The best order of 8 unequal inverse-square repellers in a linear harmonic trap

8 classical particles move on the x axis: 7 of kind A (charge q = 1, trap energy 0.5x²) and 1 of kind B (charge q = 6, trap energy 0.5x²). A pair at distance r adds qq′/r². Find the order in the ground state, and enclose its energy E₀.

Bounds, including the cost of other orders, are rounded outwards (lower ones down, upper ones up), and the closest rival's energy down and its slack up. Percentages come from the printed bounds.

Clusters first. Write each trap energy as kx²/2. The k total 8, so Lagrange's identity bounds the trap energy below by Σ_pairs kk′r²/16, and each pair can be minimized alone.
pair | number | energy | best r | minimum
AA | 21 | (1/16)r² + 1/r² | 2 | 0.5000
AB | 7 | (1/16)r² + 6/r² | 3.13 | 1.2247
So E₀ ≥ 19.07. The sum of a triple's three such pair energies has the minimum (certified as below) AAA 1.8371 (×35), AAB 3.3012 (×21). Each pair lies in 6 triples, and dividing the total by 6 gives E₀ ≥ 22.27. The 70 clusters of 4, divided by 15, give 24.94. The 56 clusters of 5, divided by 20, give 27.29.

In a fixed order each pair energy is convex in x′ − x, so it lies above its tangent at trial positions, a constant force 2qq′/r³. The particles then decouple. With G the net force on one from the others, minimizing kx²/2 − Gx gives E ≥ E_trial − Σ (kx − G)²/(2k) for that whole order. Take AAAAAAAB at −3.02, −2.07, −1.26, −0.49, 0.27, 1.05, 1.88, 3.63. For each later particle, a row gives the distance, the pair energy and the force on that particle.
A₁ | 0.95, 1.108, 2.3327 | 1.76, 0.323, 0.3669 | 2.53, 0.156, 0.1235 | 3.29, 0.092, 0.0562 | 4.07, 0.06, 0.0297 | 4.9, 0.042, 0.017 | 6.65, 0.136, 0.0408
A₂ | 0.81, 1.524, 3.7634 | 1.58, 0.401, 0.5071 | 2.34, 0.183, 0.1561 | 3.12, 0.103, 0.0659 | 3.95, 0.064, 0.0325 | 5.7, 0.185, 0.0648
A₃ | 0.77, 1.687, 4.3808 | 1.53, 0.427, 0.5584 | 2.31, 0.187, 0.1623 | 3.14, 0.101, 0.0646 | 4.89, 0.251, 0.1026
A₄ | 0.76, 1.731, 4.5561 | 1.54, 0.422, 0.5476 | 2.37, 0.178, 0.1502 | 4.12, 0.353, 0.1716
A₅ | 0.78, 1.644, 4.2145 | 1.61, 0.386, 0.4792 | 3.36, 0.531, 0.3163
A₆ | 0.83, 1.452, 3.4978 | 2.58, 0.901, 0.6988
A₇ | 1.75, 1.959, 2.2391
particle | G | kx | slack
A₁ | −2.9668 | −3.02 | 0.00142
A₂ | −2.2571 | −2.07 | 0.0175
A₃ | −1.1384 | −1.26 | 0.00739
A₄ | −0.4141 | −0.49 | 0.00288
A₅ | 0.3168 | 0.27 | 0.00110
A₆ | 0.8234 | 1.05 | 0.0257
A₇ | 2.0022 | 1.88 | 0.00747
B₈ | 3.634 | 3.63 | 8.00×10⁻⁶
The rows' pair energies sum to 1.917 + 2.46 + 2.653 + 2.684 + 2.561 + 2.353 + 1.959, and the trap adds 16.560. The minimum for AAAAAAAB is therefore in [33.083, 33.147].

trial for AAAAAAAB | lower | upper | gap/E₀
equal spacing 1 from −3.5, matched to the equilibrium | −102 | 39 | 425%
equilibrium rounded to 0.1 | 27.0 | 33.3 | 19%
equilibrium rounded to 0.01 | 33.083 | 33.147 | 0.19%
equilibrium rounded to 0.001 | 33.14491 | 33.14528 | 0.0011%
Measured from the final upper bound, the cluster bounds leave 42%, 33%, 25% and 18%.

The closest rival, AAAAAABA, taken at −3.12, −2.18, −1.37, −0.61, 0.14, 0.92, 2.36, 3.84, has the unbalanced forces 0.045, −0.057, −0.042, 0.029, 0.049, 0.018, −0.056, 0.033, so it can't go below its energy less its slack, 37.938 − 0.008 = 37.93. Certifying all 4 orders (up to reflection) at their equilibria, in interval arithmetic, took 0.01 s.
rank | order | spacings | E, at least
1 | AAAAAAAB | 0.94, 0.82, 0.77, 0.76, 0.77, 0.84, 1.75 | 33.14526
2 | AAAAAABA | 0.94, 0.81, 0.76, 0.75, 0.78, 1.44, 1.48 | 37.93
3 | AAAAABAA | 0.93, 0.80, 0.76, 0.76, 1.32, 1.34, 0.93 | 40.61
4 | AAAABAAA | 0.92, 0.80, 0.77, 1.28, 1.29, 0.81, 0.92 | 41.84
The first equilibrium's energy is at most 33.14527. So 33.14526 ≤ E₀ ≤ 33.14527, and the ground state is AAAAAAAB. Any inequivalent order costs at least 4.7 more, about 14% of E₀.